Ising model on the hyperkagome lattice, with J₁, J₂, J₂′, J₂″, J₂‴ and J₃′

The infinite hyperkagome lattice has sites (1,−1,−1), (2,0,−1), (−1,1,−1), (1,0,0), (0,1,0), (−1,2,0), (−1,−1,1), (0,0,1), (2,2,1), (0,−1,2), (2,1,2), (1,2,2), repeated with periods (4,0,0), (0,4,0) and (0,0,4), with metric R² = x² + y² + z². Each site has a spin σ = ±1, and H = Σ J σᵢσⱼ, counting each pair once, with couplings labelled by symmetry class.

class | R² | example | pairs per site
1 | 2 | (1,0,0) to (0,1,0) | 2
2 | 6 | (2,0,−1) to (0,1,0) | 2
2′ | 6 | (1,0,0) to (−1,−1,1) | 1
2″ | 6 | (0,1,0) to (2,2,1) | 1
2‴ | 6 | (1,0,0) to (2,2,1) | 1
3′ | 8 | (1,0,0) to (−1,2,0), a site at its midpoint | 1

Bound the ground-state energy per site, E₀, for (J₁, J₂, J₂′, J₂″, J₂‴, J₃′) = (8, 1, −3, −6, 1, −3), (8, 1, 3, 3, 4, 1), (−6, 2, 2, 2, 3, 1), (6, −1, −4, 4, −4, 1) and (5, 1, −1, 1, 1, 1).

With spatial averages C = ⟨σᵢσⱼ⟩, the energy per site is E = 2J₁C₁ + 2J₂C₂ + J₂′C₂′ + J₂″C₂″ + J₂‴C₂‴ + J₃′C₃′. An inequality that holds in every state of a small cluster can be averaged over all the cluster's symmetry images. That makes it a linear constraint on these moments in any configuration, periodic or not. Below, a, b, c, … are the values on a cluster's sites, in order, and brackets give the classes of their pairs. Each step adds a constraint that the last optimum violates, and minimizes E again. The steps were picked from a wider search, with the final certificate known.

For (8, 1, −3, −6, 1, −3), E = 16C₁ + 2C₂ − 3C₂′ − 6C₂″ + C₂‴ − 3C₃′. Term by term, E ≥ −31 at the moments (C₁, C₂, C₂′, C₂″, C₂‴, C₃′) = (−1, −1, 1, 1, −1, 1).
On the equilateral triangle a (1,0,0), b (0,1,0), c (0,0,1) [all pairs in class 1], ⟨(a+b+c)²⟩ = 3 + 6C₁ ≥ 1, as the sum is odd, so L₁ = 1 + 3C₁ ≥ 0. It was −2 at the last optimum; now linear programming gives E ≥ −61/3 at (−1/3, −1, 1, 1, −1, 1).
On the equilateral triangle a (−1,2,0), b (0,0,1), c (−2,1,2) [ab, ac in class 2; bc in 2‴], (a+b+c)² ≥ 1 gives L₂ = 1 + 2C₂ + C₂‴ ≥ 0. It was −2; now E ≥ −55/3 at (−1/3, −1, 1, 1, 1, 1).
On (2,0,−1), (1,0,0), (0,1,0) [ab, bc in 1; ac in 2], (a+b+c)² ≥ 1 gives L₃ = 1 + 2C₁ + C₂ ≥ 0. It was −2/3, but (−1/3, −1/3, 1, 1, −1/3, 1) still reaches −55/3.
On the tetrahedron a (−2,0,−1), b (−1,2,0), c (1,0,0), d (0,−1,−2) [cd in 2; ab in 2′; da in 2″; bc in 3′], one of a = b, b = c, c ≠ d, d = a must fail. Their failure rates obey (1 − C₂′)/2 + (1 − C₃′)/2 + (1 + C₂)/2 + (1 − C₂″)/2 ≥ 1, or L₄ = 2 + C₂ − C₂′ − C₂″ − C₃′ ≥ 0. It was −4/3; now E ≥ −49/3 at (−1/3, 1, 1, 1, −1, 1).
On (1,0,0), (0,1,0), (2,2,1) [ab in 1; bc in 2″; ac in 2‴], (a−b+c)² ≥ 1 gives L₅ = 1 − C₁ − C₂″ + C₂‴ ≥ 0. It was −2/3; now E ≥ −47/3 at (−1/3, 1, 1, 1, −1/3, 1).
On (1,0,0), (0,1,0), (−1,−1,1) [ab in 1; bc in 2; ac in 2′], (a+b−c)² ≥ 1 gives L₆ = 1 + C₁ − C₂ − C₂′ ≥ 0. It was −4/3; now E ≥ −15 at (−1/3, 1/3, 1/3, 1, −1/3, 1).
On (1,0,0), (−1,2,0), (0,0,1) [ac in 1; bc in 2; ab in 3′], (a−b+c)² ≥ 1 gives L₇ = 1 + C₁ − C₂ − C₃′ ≥ 0. It was −2/3; now E ≥ −133/9 at (−1/3, 1/9, 5/9, 1, −1/3, 5/9).
The certificate is E + 133/9 = (49/9)L₁ + (8/3)L₄ + L₅ + (1/3)L₆ + (1/3)L₇ + (7/3)(1 − C₂″), in which no term is negative. From above, a search of periodic cells suggests σ = +1 only at (0,1,−4), (2,2,−3), (0,3,−2), (2,0,−1), (3,2,0), (0,0,1), (1,2,2), (3,1,3), (1,0,4), (3,3,5), (2,1,6), (1,3,7), with periods (4,0,0), (0,4,0), (0,0,12) (36-site cell). Per cell 48 of 72, 32 of 72, 8 of 36, 0 of 36, 24 of 36 and 8 of 36 pairs are antiparallel, which matches the optimum, so E₀ = −133/9.
Relative to the ordering energy (a uniformly random configuration’s energy minus this one’s), 133/9, the gap went 110%, 38%, 24%, 24%, 11%, 6.0%, 1.5%, 0, and dropping one constraint reopens it to 18% (L₁), 24% (L₄), 4.5% (L₅), 1.5% (L₆) or 1.5% (L₇). For general couplings the multipliers are (6J₁ + 4J₂ + J₂′ + 3J₂‴ + J₃′)/9 on L₁, (2J₂ − J₂′ − J₃′)/3 on L₄, J₂‴ on L₅, (J₃′ − 2J₂ − 2J₂′)/3 on L₆, (J₂′ − 2J₂ − 2J₃′)/3 on L₇ and (J₂′ + J₃′ − 2J₂ − 3J₂″ − 3J₂‴)/3 on (1 − C₂″). Varying J₂′ alone, the proof holds for −4 ≤ J₂′ ≤ −5/2. Below −4 the structure is beaten by σ = −1 only where x + 2y ≡ 0, 1 mod 4 (12-site cell), with moments (−1/3, −1/3, 1, 1, −1/3, −1/3).

For (8, 1, 3, 3, 4, 1), E = 16C₁ + 2C₂ + 3C₂′ + 3C₂″ + 4C₂‴ + C₃′. With L₁ to L₇, E ≥ −49/3 at (−1/3, 0, −1, −1, −1, −1).
On the sites of L₅, (a+b+c)² ≥ 1 gives L₈ = 1 + C₁ + C₂″ + C₂‴ ≥ 0. It was −4/3; now E ≥ −37/3 at (−1/3, −1/3, −1, −1/3, −1/3, −1).
On (1,−1,−1), (1,0,0), (0,1,0) [ab, bc in 1; ac in 2′], (a+b+c)² ≥ 1 gives L₉ = 1 + 2C₁ + C₂′ ≥ 0. It was −2/3; now E ≥ −31/3 at (−1/3, −1/3, −1/3, −1/3, −1/3, −1).
On (1,0,0), (0,1,0), (−1,2,0) [ab, bc in 1; ac in 3′], (a+b+c)² ≥ 1 gives L₁₀ = 1 + 2C₁ + C₃′ ≥ 0. It was −2/3; now E ≥ −29/3 at (−1/3, −1/3, −1/3, −1/3, −1/3, −1/3).
On a (−1,1,−1), b (1,0,0), c (0,1,0), d (−1,2,0), e (0,0,1) [ac, ad, bc, be, cd, ce in 1; ab, de in 2; ae in 2′; bd in 3′], ⟨(a+b+c+d+e)²⟩ = 5 + 12C₁ + 4C₂ + 2C₂′ + 2C₃′ ≥ 1, so L₁₁ = 2 + 6C₁ + 2C₂ + C₂′ + C₃′ ≥ 0. It was −4/3; now E ≥ −9 at (−1/3, 0, −1/3, 1/3, −1, 1/3).
The certificate is E + 9 = L₁ + 3L₈ + 2L₉ + L₁₁ + (1 + C₂‴). Take σ = −1 only at (1,−2,−2), (0,−1,−2), (2,1,−2), (0,3,−2), (2,5,−2), (2,0,−1), (1,3,−1), (3,−2,0), (0,1,0), (2,−2,1), (0,0,1), (2,2,1), (3,3,1), (0,4,1), (1,−2,2), (2,0,3), (3,1,3), (1,3,3), (3,5,3), (3,−2,4), (1,0,4), (0,1,4), (1,4,4), (3,3,5), with periods (4,0,0), (0,8,0), (0,0,8) (48-site cell). Per cell 64 of 96, 48 of 96, 32 of 48, 16 of 48, 48 of 48 and 16 of 48 pairs are antiparallel, which matches the optimum, so E₀ = −9.
Relative to the ordering energy, 9, the gap went 81%, 37%, 15%, 7.4%, 0, and dropping one constraint reopens it to 5.6% (L₁), 44% (L₈), 15% (L₉) or 7.4% (L₁₁). The simpler choice of σ = −1 only where y ≡ 0 mod 2 (12-site cell) has moments (−1/3, −1/3, −1/3, −1/3, −1/3, 1), so the certificate's nonzero term is 1 + C₂‴ = 2/3, and it lies 2/3 above the lower bound.

For (−6, 2, 2, 2, 3, 1), E = −12C₁ + 4C₂ + 2C₂′ + 2C₂″ + 3C₂‴ + C₃′. With L₁ to L₁₁, E ≥ −20 at (1, 0, −1, −1, −1, −1).
On the sites of L₃, (a−b+c)² ≥ 1 gives L₁₂ = 1 − 2C₁ + C₂ ≥ 0. It was −1; now E ≥ −16 at (1, 1, −1, −1, −1, −1).
On the sites of L₉, (a−b+c)² ≥ 1 gives L₁₃ = 1 − 2C₁ + C₂′ ≥ 0. It was −2; now E ≥ −12 at (1, 1, 1, −1, −1, −1).
On (1,0,0), (3,−1,1), (2,1,2) [all pairs in class 2″], (a+b+c)² ≥ 1 gives L₁₄ = 1 + 3C₂″ ≥ 0. It was −2; now E ≥ −154/15 at (7/15, −1/15, −1/15, −1/3, −13/15, −1).
On the sites of L₁₀, (a−b+c)² ≥ 1 gives L₁₅ = 1 − 2C₁ + C₃′ ≥ 0. It was −14/15; now E ≥ −28/3 at (7/15, −1/15, −1/15, −1/3, −13/15, −1/15).
On (1,2,−2), (1,0,0), (3,2,0) [all pairs in a further class 3, with R² = 8], (a+b+c)² ≥ 1 gives 1 + 3C₃ ≥ 0. On a (0,1,0), b (−1,2,0), c (0,0,1), d (−2,2,1), e (−2,1,2) [ab, ac, bd, de in 1; bc, be in 2; ad in 2′; ce in 2‴; ae, cd in 3], ⟨(b+c+e−a−d)²⟩ = 5 − 8C₁ + 4C₂ + 2C₂′ + 2C₂‴ − 4C₃ ≥ 1, so 2 − 4C₁ + 2C₂ + C₂′ + C₂‴ − 2C₃ ≥ 0. Adding these two with weights 2 and 3 cancels C₃ and leaves L₁₆ = 8 − 12C₁ + 6C₂ + 3C₂′ + 3C₂‴ ≥ 0. It was −4/5; now E ≥ −80/9 at (5/9, 1/9, 1/9, −1/3, −7/9, 1/9).
The certificate is E + 80/9 = (4/3)L₅ + (2/3)L₁₂ + (1/3)L₁₃ + (10/9)L₁₄ + L₁₅ + (5/9)L₁₆. Take σ = −1 only at (1,0,−4), (2,1,−2), (2,0,−1), (3,1,−1), (1,0,0), (0,1,0), (3,2,0), (0,0,1), (3,3,1), (0,3,2), (3,2,4), (2,2,5), (3,3,5), (2,1,6), (1,2,6), (0,3,6), (2,0,7), (1,3,7), with periods (4,0,0), (0,4,0), (0,0,12) (36-site cell). Per cell 16 of 72, 32 of 72, 16 of 36, 24 of 36, 32 of 36 and 16 of 36 pairs are antiparallel, which matches the optimum, so E₀ = −80/9.
Relative to the ordering energy, 80/9, the gap went 125%, 80%, 35%, 16%, 5.0%, 0, and dropping one constraint reopens it to 5.0% (L₅), 5.0% (L₁₂), 5.0% (L₁₃), 13% (L₁₄), 13% (L₁₅) or 5.0% (L₁₆). As C₂ = 1/9 − (2/3)L₅ − (1/3)L₁₂ − (2/3)L₁₃ − (2/9)L₁₄ + (2/9)L₁₆, any configuration within ε of E₀ has 1/9 − 2ε ≤ C₂ ≤ 1/9 + (2/5)ε.

For (6, −1, −4, 4, −4, 1), E = 12C₁ − 2C₂ − 4C₂′ + 4C₂″ − 4C₂‴ + C₃′. With L₁ to L₁₆, E ≥ −13 at (−1/3, −1/3, 1, −1/3, 1, −1/3).
On the tetrahedron a (4,1,0), b (2,2,1), c (1,0,0), d (2,1,−2) [ab, cd in 2′; bc in 2‴; da in 3′], one of a = b, b = c, c = d, d ≠ a must fail. Their failure rates obey 2(1 − C₂′)/2 + (1 − C₂‴)/2 + (1 + C₃′)/2 ≥ 1, or L₁₇ = 2 − 2C₂′ − C₂‴ + C₃′ ≥ 0. It was −4/3; now E ≥ −35/3 at (−1/3, 1/3, 1/3, −1/3, 1, −1/3).
On (1,0,0), (4,1,0), (2,2,1) [bc in 2′; ac in 2‴; ab in a further class 4′, with R² = 10], (a+b−c)² ≥ 1 gives 1 − C₂′ − C₂‴ + C₄′ ≥ 0. On (1,0,0), (4,1,0), (2,−2,1) [ac in 2‴; ab in 4′; bc in a further class 5, with R² = 14], (b+c−a)² ≥ 1 gives 1 − C₂‴ − C₄′ + C₅ ≥ 0. On a (2,0,−1), b (−1,1,−1), c (1,0,0), d (−1,2,0), e (0,0,1) [ac, bd, ce in 1; bc, de in 2; be in 2′; ae, cd in 3′; ab in 4′; ad in 5], ⟨(a−b+c−d+e)²⟩ = 5 + 6C₁ − 4C₂ − 2C₂′ − 2C₄′ − 2C₅ ≥ 1, so 2 + 3C₁ − 2C₂ − C₂′ − C₄′ − C₅ ≥ 0. Adding these three with weights 2, 1 and 1 cancels C₄′ and C₅ and leaves L₁₈ = 5 + 3C₁ − 2C₂ − 3C₂′ − 3C₂‴ ≥ 0. It was −2/3; now E ≥ −11 at (−1/3, 0, 1/3, −1/3, 1, −1/3).
The certificate is E + 11 = (8/3)L₁ + (1/2)L₁₀ + (4/3)L₁₄ + (1/2)L₁₇ + L₁₈ + (1/2)(1 − C₂‴). Take σ = −1 only at (1,−2,−2), (0,−1,−2), (2,1,−2), (0,3,−2), (3,1,−1), (2,4,−1), (3,5,−1), (1,0,0), (1,4,0), (0,5,0), (2,−2,1), (0,0,1), (2,2,1), (3,3,1), (1,−2,2), (2,1,2), (1,−1,3), (1,3,3), (2,4,3), (3,−2,4), (3,2,4), (0,5,4), (0,0,5), (3,3,5), with periods (4,0,0), (0,8,0), (0,0,8) (48-site cell). Per cell 64 of 96, 48 of 96, 16 of 48, 32 of 48, 0 of 48 and 32 of 48 pairs are antiparallel, which matches the optimum, so E₀ = −11.
Relative to the ordering energy, 11, the gap went 18%, 6.1%, 0, and dropping one constraint reopens it to 6.1% (L₁), 3.0% (L₁₀), 24% (L₁₄), 2.0% (L₁₇) or 6.1% (L₁₈). For general couplings the multipliers are (2J₁ + 6J₂ − J₂′ − 2J₃′)/3 on L₁, (J₂′ + 2J₃′ − 3J₂)/2 on L₁₀, J₂″/3 on L₁₄, (3J₂ − J₂′)/2 on L₁₇, −J₂ on L₁₈ and (3J₂ + J₂′ − 2J₂‴)/2 on (1 − C₂‴). Varying J₂″ alone, the proof holds for J₂″ ≥ 0.

For (5, 1, −1, 1, 1, 1), E = 10C₁ + 2C₂ − C₂′ + C₂″ + C₂‴ + C₃′. With L₁ to L₁₈, E ≥ −6 at (−1/3, −1/3, 1, −1/3, −1/3, −1/3).
On a (−2,0,−1), b (−1,−2,0), c (1,0,0), d (0,1,0), e (−1,−1,1), f (0,0,1) [be, cd, cf, df, ef in 1; ad, bf, de in 2; ce in 2′; ab in 2″; ae in 2‴; af, bc in 3; ac, bd in 4′], ⟨(a+b−c+d+2e+f)²⟩ = 9 + 6C₁ + 8C₂ − 4C₂′ + 2C₂″ + 4C₂‴ ≥ 1, so L₁₉ = 4 + 3C₁ + 4C₂ − 2C₂′ + C₂″ + 2C₂‴ ≥ 0. It was −4/3; now E ≥ −16/3 at (−1/3, −1/4, 5/6, −1/3, 0, −1/3).
On a (−2,0,−1), b (−1,−2,0), c (1,0,0), d (0,1,0), e (−1,2,0), f (−1,−1,1), g (0,0,1), k (0,−1,2), add these lines, whose means follow the arrows:
  3dg + 2(bf + fg) + cd + cg + de + gk → 11C₁
  2df + ad + bg + ck + eg → 6C₂
  −(ae + bk) → −2C₂′
  2ab → 2C₂″
  2af → 2C₂‴
  ce + dk → 2C₃′
  ag − bc → 0, in class 3
  bd − ac → 0, in class 4′
Over 2⁸ states the least sum is −7, so L₂₀ = 7 + 11C₁ + 6C₂ − 2C₂′ + 2C₂″ + 2C₂‴ + 2C₃′ ≥ 0. It was −7/6; now E ≥ −5 at (−1/3, 0, 2/3, −1/3, −1/3, −1/3).
On a (2,1,−2), b (2,0,−1), c (3,1,−1), d (1,0,0), e (0,1,0), f (4,1,0), g (3,2,0), k (0,0,1), l (2,2,1), m (2,1,2), o (1,2,2), add:
  4(bd + gl) + 2(ac + bc + cf + cg + de + dk + lm + lo) + ek + mo → 26C₁
  2(be + cd + cl + gm) → 8C₂
  −2(ad + bg + fl) → −6C₂′
  2(dm + el + ko) → 6C₂″
  4dl + eo + km → 6C₂‴
  2(af + bk + go) → 6C₃′
  2(ce + cm) − 2(al + df) → 0, in class 4′
Over 2¹¹ states the least sum is −18, so L₂₁ = 9 + 13C₁ + 4C₂ − 3C₂′ + 3C₂″ + 3C₂‴ + 3C₃′ ≥ 0. It was −1/3; now E ≥ −74/15 at (−1/3, −1/15, 11/15, −1/3, −1/3, −1/15).
The certificate is E + 74/15 = (26/15)L₁ + (1/5)L₂₀ + (1/5)L₂₁. Take σ = −1 only at (1,2,−10), (2,0,−9), (0,3,−6), (2,0,−5), (1,3,−5), (0,3,−2), (3,1,−1), (1,3,−1), (−5,−2,0), (−1,−2,0), (0,1,0), (0,5,0), (3,6,0), (0,9,0), (3,10,0), (0,13,0), (0,0,1), (−2,2,1), (2,2,1), (0,4,1), (2,6,1), (2,10,1), (0,−9,2), (1,−6,2), (0,−5,2), (1,−2,2), (1,2,2), (1,−1,3), (−6,0,3), (−2,0,3), (−5,1,3), (−1,1,3), (3,1,3), (1,3,3), (0,0,5), (0,0,9), with periods (4,0,4), (0,4,4), (8,8,−8) (72-site cell). Per cell 96 of 144, 84 of 144, 6 of 72, 24 of 72, 48 of 72 and 48 of 72 pairs are antiparallel, and the moments are (−1/3, −1/6, 5/6, 1/3, −1/3, −1/3), so −74/15 ≤ E₀ ≤ −29/6. The gap, (1/5)·(1/2) = 1/10, comes from L₂₁ = 1/2. The search did not close it.
Relative to the ordering energy, 29/6, the gap went 24%, 10%, 3.4%, 2.1%, and dropping one constraint widens it to 15% (L₁), 5.7% (L₂₀) or 3.4% (L₂₁). The simpler choice of σ = −1 only where x + 2y ≡ 0, 1 mod 4 (12-site cell) has moments (−1/3, −1/3, 1, 1, −1/3, −1/3), so the certificate's nonzero term is L₂₁ = 4/3, and it lies (1/5)·(4/3) = 4/15 above the lower bound.

The searches whose results were kept took 2 s.